A two-dimensional donor in a disc with a harmonic potential and a Neumann wall: local-energy bounds

In effective atomic units, H = −½∇² − 1/r + ½r² acts in the 2D continuum region r < 1, with ∂ψ/∂r = 0 at r = 1. States go as e^(imφ). Bound E, the second level with m = 0, from both sides. Levels are counted within that sector.

Bounds are rounded outwards (lower ones down, upper ones up). Gaps come from the printed numbers.

Put r = x and write the radial function as f(x). On 0 < x < 1,
  Hf = [−x f″ − f′ − (2 − x³)f]/(2x).
The boundary condition is f′(1) = 0. Any such f with one simple node and a bounded local energy e = Hf/f is the second eigenfunction of H − e, with eigenvalue 0, so E lies between the extremes of e. The node is put at x = 13/25. For e to stay finite, f needs f′(0) = −2f(0) (the cusp) and f″(13/25) = −(25/13)f′(13/25).

The simplest choice is f = 3477851 − 6955702x − 2722824x² + 7562950x³ − 2571875x⁴ = (13 − 25x)(267527 − 20579x − 249023x² + 102875x³). Then e = (1907900 − 1147954x + 61777x² − 20579x³ − 249023x⁴ + 102875x⁵)/(535054 − 41158x − 498046x² + 205750x³), which is least near x = 0.46 and greatest at x = 0, so 3.207 ≤ E ≤ 3.566.

Degree 6 allows:
  f = (13 − 25x)(1521 − 117x − 1237x² + 70x³ + 514x⁴ − 175x⁵) = 19773 − 39546x − 13156x² + 31835x³ + 4932x⁴ − 15125x⁵ + 4375x⁶,
  f′ = −39546 − 26312x + 95505x² + 19728x³ − 75625x⁴ + 26250x⁵,
  f″ = −26312 + 191010x + 59184x² − 302500x³ + 131250x⁴,
  2x·Hf = 131716x − 260203x² − 122809x³ + 328715x⁴ − 140406x⁵ + 23085x⁶ + 4932x⁷ − 15125x⁸ + 4375x⁹,
  e = (10132 − 531x − 10468x² + 5155x³ − 887x⁴ + 70x⁵ + 514x⁶ − 175x⁷)/(3042 − 234x − 2474x² + 140x³ + 1028x⁴ − 350x⁵).
Expand both polynomials in x^j(1 − x)^(7 − j):
j | numerator | denominator | ratio
0 | 10132 | 3042 | 3.3307
1 | 70393 | 21060 | 3.3425
2 | 199118 | 60004 | 3.3184
3 | 299470 | 90730 | 3.3007
4 | 259053 | 78638 | 3.2942
5 | 128466 | 39206 | 3.2767
6 | 34011 | 10464 | 3.2503
7 | 3810 | 1152 | 3.3073
The denominators are positive, so f has no other zero and e is a weighted mean of the ratios. Rows 6 and 1, rounded outwards, prove 3.2502 ≤ E ≤ 3.3425. Subdivision sharpens that to 3.2758 ≤ E ≤ 3.3334, with e least near x = 0.84.

The next level in the sector is Δ ≈ 16.8 higher. Polynomials that share a numerical solution's node, near x = 0.5209, are fitted to flatten e about its energy. Checked exactly, they give:
degree | lower | upper | gap/Δ | seconds
6 | 3.3000 | 3.3035 | 2.1e-4 | 0.01
8 | 3.30182 | 3.30193 | 6.5e-6 | 0.02
10 | 3.3018703 | 3.3018720 | 1.0e-7 | 0.02

At E ≈ 3.302 the eigenfunction's series begins 1 − 2x − 0.651x² + 1.61x³ + 0.130x⁴ − 0.516x⁵, and f/19773 begins 1 − 2x − 0.665x² + 1.61x³ + 0.249x⁴ − 0.765x⁵. The printed f of degree 6 has ⟨r⟩ ≈ 0.5785, against 0.5771 for the eigenfunction (both uncertified). Its bounds are 0.0034 Δ apart, while its mean energy is only 2.9e-6 Δ below E (from unrounded values). With the node held at 13/25, the fit of degree 10 gives only 3.276 ≤ E ≤ 3.335, a gap of 0.0035 Δ.

Local-energy bounds on the lowest level at four values of m:
m | lower | upper
0 | −2.423 | −2.422
1 | 0.540 | 0.541
2 | 3.695 | 3.696
3 | 7.942 | 7.943
So E lies above the lowest levels of m = 0 and 1, and below every level of m = 2 and 3.